Exactly solvable pieces for the SU(4) Heisenberg model on the J₁–J₂–J₃ triangular lattice, J = (1, 2/3, 1/2)

SU(4) spins, each with four colours, sit on the infinite J₁–J₂–J₃ triangular lattice. Its 2D cell has one site (A), and A(1,0) is A shifted by (1,0) cells. Each cell's nine bonds form three symmetry classes:
class 1, J₁ = 1: A–A(1,0), A–A(0,1), A–A(1,−1) (first neighbours, making a connected net)
class 2, J₂ = 2/3: A–A(1,1), A–A(2,−1), A–A(1,−2) (second neighbours, making separate nets)
class 3, J₃ = 1/2: A–A(2,0), A–A(0,2), A–A(2,−2) (third neighbours, making separate nets)
H = Σ J Pᵢⱼ counts each bond once, and Pᵢⱼ swaps two sites' colours. Bound the ground-state energy per site, e.

Decimal bounds are rounded outwards (lower ones down, upper ones up). Gaps and percentages come from the printed numbers.

Let pₖ be the mean of ⟨P⟩ over class k. The classes have 3, 3 and 3 bonds per site, so e = 3p₁ + 2p₂ + (3/2)p₃. An operator inequality on a small piece, averaged over its symmetry copies, constrains p₁, p₂ and p₃ in any state. Minimizing e under such constraints gives a lower bound. A piece's sites are numbered as listed. The sum C of all swaps within a set equals Σ (column − row) over the boxes of its Young diagram, which has at most four rows, and subsets' diagrams combine by the Littlewood–Richardson rule. Diagrams are given by row lengths, in the order of the C terms.

Single bonds allow −1 ≤ p₁, p₂, p₃ ≤ 1, so e ≥ −13/2, with the optimum p = (−1, −1, −1).

Stars.
(a) On the twelve-arm star {A, A(1,0), A(−1,0), A(0,1), A(0,−1), A(2,0), A(−2,0), A(1,−1), A(−1,1), A(0,2), A(0,−2), A(2,−2), A(−2,2)}, P₁₂+P₁₃+P₁₄+P₁₅+P₁₆+P₁₇+P₁₈+P₁₉+P₁,₁₀+P₁,₁₁+P₁,₁₂+P₁,₁₃ = C(1…13) − C(2…13) has minimum −3, at [4³,1] [4³] (C = 3, 6), [5,4,3,1] [5,4,3] (C = 6, 9), [5,5,2,1] [5,5,2] (C = 9, 12) and others, and next −2. Its six class-1 and six class-3 bonds give 6p₁ + 6p₃ ≥ −3, which the last optimum's −12 violates.
(b) The twelve-arm star {A, A(1,0), A(−1,0), A(0,1), A(0,−1), A(1,1), A(1,−1), A(−1,1), A(−1,−1), A(2,−1), A(−2,1), A(1,−2), A(−1,2)} has the levels of (a). Its six class-1 and six class-2 bonds give 6p₁ + 6p₂ ≥ −3, which the last optimum's −12 violates.
(c) On the 18-arm star {A, A(1,0), A(−1,0), A(0,1), A(0,−1), A(2,0), A(−2,0), A(1,1), A(1,−1), A(−1,1), A(−1,−1), A(0,2), A(0,−2), A(2,−1), A(−2,1), A(1,−2), A(−1,2), A(2,−2), A(−2,2)}, the sum of the 18 swaps = C(1…19) − C(2…19) has minimum −3, at [6³,1] [6³] (C = 24, 27), [7,6,5,1] [7,6,5] (C = 27, 30), [7,7,4,1] [7,7,4] (C = 30, 33) and others, and next −2. Its six class-1, six class-2 and six class-3 bonds give 6p₁ + 6p₂ + 6p₃ ≥ −3, which the last optimum's −18 violates.
By (a), (b) and (c), e = (1/6)(6p₁ + 6p₃) + (1/4)(6p₁ + 6p₂) + (1/12)(6p₁ + 6p₂ + 6p₃) ≥ −1/2 − 3/4 − 1/4 = −3/2, now at p = (−1/2, 0, 0).

Simplices.
(d) On the 6-site simplex {A, A(0,1), A(2,0), A(1,1), A(1,−1), A(2,−1)}, the sum of the 15 swaps = C(1…6) has minimum −5, at [2,2,1,1], and next −3, for example at [2³]. Its six class-1, six class-2 and three class-3 bonds give 6p₁ + 6p₂ + 3p₃ ≥ −5, which the last optimum's −3 satisfies.
They gain nothing, as p = (−1/2, 0, 0) still satisfies all 19 inequalities kept for these pieces. The others aren't listed here.

Complete multipartite pieces gain nothing, as p = (−1/2, 0, 0) still satisfies all 124 inequalities kept for these pieces, which aren't listed here.

Pieces with weighted inner bonds.
(e) On the 8-site piece {A(2,0), A(1,−1), A(−1,1), A(0,2), A, A(1,0), A(0,1), A(1,1)}, 2(P₅₆+P₅₇+P₅₈+P₆₇+P₆₈+P₇₈) + P₁₅+P₁₆+P₁₇+P₁₈+P₂₅+P₂₆+P₂₇+P₂₈+P₃₅+P₃₆+P₃₇+P₃₈+P₄₅+P₄₆+P₄₇+P₄₈ = C(1…8) + C(5…8) − C(1…4) has minimum −8, at [2⁴] [1⁴] [1⁴] (C = −8, −6, −6), [3,2,2,1] [1⁴] [2,1,1] (C = −4, −6, −2), [2⁴] [2,1,1] [2,1,1] (C = −8, −2, −2) and others, and next −6. Its 13 class-1, five class-2 and four class-3 bonds, counted with their weights, give 18p₁ + 6p₂ + 4p₃ ≥ −8, which the last optimum's −9 violates.
By (b), (c) and (e), e = (1/18)(6p₁ + 6p₂) + (7/36)(6p₁ + 6p₂ + 6p₃) + (1/12)(18p₁ + 6p₂ + 4p₃) ≥ −1/6 − 7/12 − 2/3 = −17/12, now at p = (−5/12, −1/12, 0).

Trial states give upper bounds.
A group of n sites, antisymmetrized in n colours, has P = −1 inside. Between groups of n and m sites with s colours in common, ⟨P⟩ = s/(nm).
Colour {A, A(0,−1), A(1,−1)} with 1,2,3, {A(0,1), A(−1,1), A(−1,2)} with 1,3,4, {A(0,2), A(1,2), A(0,3)} with 2,3,4 and {A(0,4), A(−1,4), A(−1,5)} with 1,2,4, and repeat by (2,2) and (2,−4). Then p₁ = (12 × (−1) + 24 × 2/9)/36 = −5/27, p₂ = 2/9 and p₃ = 2/9, so e ≤ 2/9 < 0.2223.
Colour {A, A(1,0), A(0,1), A(−1,1)} with 1,2,3,4, and repeat by (2,−2) and (1,1). Then p₁ = (5 × (−1) + 7 × 1/4)/12 = −13/48, p₂ = (−1 + 11 × 1/4)/12 = 7/48 and p₃ = 1/4, so e ≤ −7/48 < −0.1458.
Random colours have e = 13/8, and the second state gains 85/48 on that.

Each row keeps the pieces above it, except in the last column. Gaps run from the exact fractions above to the −7/48 of the second state, relative to that gain.
pieces added | inequalities kept for these pieces (the strongest for each left side) | e ≥ | gap | e ≥ from these and single bonds
single bonds | 6 | −6.5000 | 359% | −6.5000
stars | 7 | −1.5000 | 76% | −1.5000
simplices | 19 | −1.5000 | 76% | −2.3334
complete multipartite pieces | 124 | −1.5000 | 76% | −1.6987
pieces with weighted inner bonds | 3684 | −1.4167 | 72% | −1.8540
The last column also rests on:
  9p₁ + 3p₂ + 3p₃ ≥ −5, from equal weights on the 6-site simplex {A, A(1,0), A(−1,0), A(0,−1), A(1,−1), A(1,−2)}
  9p₁ + 4p₂ ≥ −5, from equal weights on the complete multipartite graph of 1 + 1 + 6 sites {A, A(1,0), A(0,1), A(0,−1), A(1,1), A(1,−1), A(−1,1), A(2,−1)}
  12p₁ + 5p₂ + 4p₃ ≥ −6, from equal weights on the complete multipartite graph of 1 + 1 + 1 + 6 sites {A, A(1,0), A(0,−1), A(−1,0), A(0,1), A(1,−1), A(−1,1), A(2,−1), A(1,−2)}
  10p₁ + 8p₂ + 6p₃ ≥ −6, from equal weights on the complete bipartite graph of 2 + 12 sites {A, A(1,0), A(−1,0), A(0,1), A(0,−1), A(2,0), A(1,1), A(1,−1), A(−1,1), A(0,2), A(2,−1), A(1,−2), A(−1,2), A(2,−2)}
  42p₁ + 18p₂ + 18p₃ ≥ −21, from weights 6 (1–2, 1–3, 2–3), 3 (1–4, 1–5, 1–6, 1–7, 1–8, 1–9, 2–4, 2–5, 2–6, 2–7, 2–8, 2–9, 3–4, 3–5, 3–6, 3–7, 3–8, 3–9) and 1 (4–5, 4–6, 5–6, 7–8, 7–9, 8–9) on the 9-site piece {A, A(1,0), A(−1,0), A(0,1), A(−1,1), A(−1,2), A(0,−1), A(1,−1), A(1,−2)}
  62p₁ + 52p₂ + 30p₃ ≥ −42, from weights 10 (1–2, 1–3, 2–3), 6 (1–4, 1–5, 1–6, 1–7, 1–8, 1–9, 2–4, 2–5, 2–6, 2–7, 2–8, 2–9, 3–4, 3–5, 3–6, 3–7, 3–8, 3–9) and 3 (6–7, 8–9) on the 9-site piece {A, A(1,0), A(0,−1), A(−1,1), A(2,−2), A(−1,0), A(0,1), A(2,−1), A(1,−2)}
  62p₁ + 46p₂ + 36p₃ ≥ −42, from weights 10 (1–2, 1–3, 2–3), 6 (1–4, 1–5, 1–6, 1–7, 1–8, 1–9, 2–4, 2–5, 2–6, 2–7, 2–8, 2–9, 3–4, 3–5, 3–6, 3–7, 3–8, 3–9) and 3 (6–7, 8–9) on the 9-site piece {A, A(1,0), A(0,−1), A(−1,1), A(2,−2), A(−1,0), A(1,−2), A(0,1), A(2,−1)}
  for simplices, e = (1/4)p₃ + (1/4)(6p₁ + 6p₂ + 3p₃) + (1/6)(9p₁ + 3p₂ + 3p₃) ≥ −1/4 − 5/4 − 5/6 = −7/3
  for complete multipartite pieces, e = (1/146)(9p₁ + 4p₂) + (6/73)(12p₁ + 5p₂ + 4p₃) + (57/292)(10p₁ + 8p₂ + 6p₃) ≥ −5/146 − 36/73 − 171/146 = −124/73
  for pieces with weighted inner bonds, e = (29/1212)(42p₁ + 18p₂ + 18p₃) + (3/202)(62p₁ + 52p₂ + 30p₃) + (7/404)(62p₁ + 46p₂ + 36p₃) ≥ −203/404 − 63/101 − 147/202 = −749/404
Of the inequalities kept in all rows together, 3822 aren't printed above, as no bound in the table needs them.

So −1.4167 ≤ e ≤ −0.1458. The second state leaves slack 9/4 in (b), 15/4 in (c) and 5 in (e). Multiplied by 1/18, 7/36 and 1/12, that is 10%, 57% and 33% of the gap of 61/48. With e ≤ −7/48, single bonds and the lettered inequalities force −0.823 ≤ p₁ ≤ 0.737; p₂ ≤ 0.919; p₃ ≥ −0.903.

Varying J₂ alone also uses:
  6p₁ ≥ −3, from equal weights on the six-arm star {A, A(1,0), A(−1,0), A(0,1), A(0,−1), A(1,−1), A(−1,1)}
  6p₂ ≥ −3, from equal weights on the six-arm star {A, A(1,1), A(−1,−1), A(2,−1), A(−2,1), A(1,−2), A(−1,2)}
The bound is then a broken line:
J₂ | optimal p | e ≥
0 to 3/14 | (−1/2, 1/6, 0) | −3/2 + (1/2)J₂
3/14 to 4/7 | (−3/7, 0, −1/14) | −39/28
4/7 to 1 | (−5/12, −1/12, 0) | −5/4 − (1/4)J₂
1 to 2 | (0, −1/2, 0) | −(3/2)J₂